Two coupled potential curves

A particle on the line with two internal states has H = −d²/dx² + [[V₁, C], [C, V₂]] (ħ²/2m = 1), with V₁ = x², V₂ = 9x² and C = x/2. Enclose its lowest energy E₀.

Bounds are rounded outwards (lower ones down, upper ones up). Gaps and percentages come from the rounded numbers as printed.

Each channel obeys −d²/dx² ≥ W′ − W² with a W of its own. So with Uᵢ = Vᵢ + Wᵢ′ − Wᵢ², H ≥ E if U₁ > E and (U₁ − E)(U₂ − E) ≥ C² everywhere.

Take W₁ = W₂ = x, and E = 19/20. Then
  U₁ − E = 1/20
  U₂ − E = 8x² + 1/20
  (U₁ − E)(U₂ − E) − C² = 3x²/20 + 1/400
so E₀ ≥ 19/20 = 0.95.

Upper bound. Put exp(−a(x − bᵢ)²/2) in channel i, with overlap exp(−a(b₁ − b₂)²/4). For a = 1, b₁ = 0 and b₂ = 1, the channels' energies are 1/2 + 1/2 = 1 and 1/2 + 9/2 + 9 = 14, and their coupling is e^(−1/4)/4. So E₀ ≤ 15/2 − √((13/2)² + e^(−1/2)/16) < 0.9971.

So 0.9500 ≤ E₀ ≤ 0.9971, a gap of 4.7% of the height above the lower adiabatic curve's minimum (1.00). Numerically (uncertified) E₀ ≈ 0.98794. On the same scale the lower bound misses it by 3.8%, and the upper by 0.92%.